Sum-rule bounds on the polarizability of GeH₃⁺

GeH₃⁺ is trigonal planar, in the yz plane with one bond along z. It has Ge–H = 1.53 Å. Ĥ is the Coulomb Hamiltonian of 6 electrons (28 more are frozen) in 6 orbitals: 5a₁′² 4e′⁴ of Hartree–Fock (RHF) in aug-cc-pVDZ, and the 3 virtual combinations spanning their coupled response to an electric field along x. Its rounded integrals define a finite-basis problem, not the continuum one. Energies are in Eh, with totals counted from E(RHF) = −2076.763 Eh. The Fock levels are 5a₁′ −0.986 (64% on Ge), 4e′ −0.750 (55% on H), v₁ −0.231 (100% on Ge) and v₂ 0.040. Percentages are uncertified weights of orbitals on sets of like atoms and, below, of vectors in excitations i → a of the RHF determinant (only the largest are listed).

ψ is the lowest of 52 ¹A₁ states (in C₂v). An excited state n, at ω above it, has strength s = |⟨n|X|ψ⟩|², where X sums the electrons' coordinates. Bound α_xx = 2Σs/ω in atomic units, from the sums m_k = Σsωᵏ, which are expectation values in ψ, and a sharp floor under ω. Bounds are rounded outwards. Widths are taken from the printed bounds; other table entries, intermediate steps and diagnostics use unrounded values.

X takes ψ into 43 excited ¹B₁ states, as 60% 4e′ → v₂ and 38% 5a₁′ → v₁. The lowest (99% 4e′ → v₁) has ω ≥ Δ = 0.257. Both ψ and Δ come from an untimed diagonalization, and are then verified. The sums are m₀ = 4.76996, m₁ = 2.68509, m₂ = 1.51381 and m₃ = 0.854885. Putting every ω at Δ gives Unsöld's α_xx ≤ 2m₀/Δ = 9.5399/0.257 ≈ 37.2. The mean is a₁ = m₁/m₀ = 0.56292, so by convexity α_xx ≥ 9.5399/0.56292 ≈ 16.947. With the variance b₁² = m₂/m₀ − a₁² ≈ 0.00049, the worst case is a 2×2 matrix with elements a₁, b₁ and a* that has one level at Δ. That needs a* = 0.257 + 0.00049/(0.56292 − 0.257) ≈ 0.2586, so α_xx ≤ 9.5399/(0.56292 − 0.00049/0.2586) ≈ 17.005. From m₃ the true element is a₂ ≈ 0.6086, and 9.5399/(0.56292 − 0.00049/0.6086) ≈ 16.971 is a lower bound again. In general the sums through m_2k fix k Lanczos steps, and α_xx = 2m₀/(a₁ − b₁²/(a₂ − b₂²/…)). As the derivatives of 1/ω alternate in sign, this is too low when cut off after a_k (Gauss), and too high when closed by the a* that puts a pole at Δ (Radau):
k | a_k | b_k | a* | α_xx ≥ | ≤ | width/middle
1 | 0.5629 | 0.02213 | 0.2586 | 16.947 | 17.005 | 0.34%
2 | 0.6086 | 0.2705 | 0.4661 | 16.9716 | 16.9801 | 0.050%
3 | 1.692 | 0.1515 | 0.2757 | 16.9734 | 16.9736 | 0.0012%

The 3 steps take 0.3 ms. At k = 2, Gauss puts the rounded strengths 4.098 at 0.554 and 0.672 at 0.618, and Radau 0.009 at 0.257, 4.738 at 0.562 and 0.022 at 0.818. The uncertified spectrum's main lines are 1.42 at 0.530 (99% 5a₁′ → v₁) and 3.35 at 0.577 (98% 4e′ → v₂). Radau's pole at Δ gives 0.43% of its bound, but that level is dark. The upper side has 78% of the unrounded slack. The oscillator strengths sum to 2m₁ = 5.37, against 6 active electrons.

For comparison, coupled Hartree–Fock with all electrons and all of aug-cc-pVDZ gives α_xx = 17.3 (uncertified). At a frequency ν < 0.257, 2/ω becomes 1/(ω − ν) + 1/(ω + ν). At k = 3, the ν² coefficient of α_xx lies in [53.9865, 53.9959], and α_xx(ν) in:
ν | k = 1 | k = 2 | k = 3
0.077 | [17.270, 17.343] | [17.297, 17.310] | [17.2997, 17.3000]
0.15 | [18.24, 18.39] | [18.278, 18.311] | [18.2825, 18.2831]
0.23 | [20.34, 21.13] | [20.40, 20.67] | [20.4126, 20.4183]

Changing Ge–H from 1.53 Å, with new orbitals:
Ge–H | Δ | m₀ | a₁ | b₁ | α_xx at k = 1 | at k = 3
1.30 Å | 0.287 | 4.268 | 0.6177 | 0.0248 | [13.818, 13.867] | [13.8407, 13.8409]
1.80 Å | 0.221 | 5.371 | 0.5097 | 0.0157 | [21.074, 21.121] | [21.0942, 21.0944]
2.10 Å | 0.184 | 6.026 | 0.4660 | 0.00683 | [25.865, 25.880] | [25.8698, 25.8700]
2.40 Å | 0.152 | 6.608 | 0.4351 | 0.00523 | [30.373, 30.387] | [30.3769, 30.3772]

So α_xx rises at each step from 1.30 Å to 2.40 Å.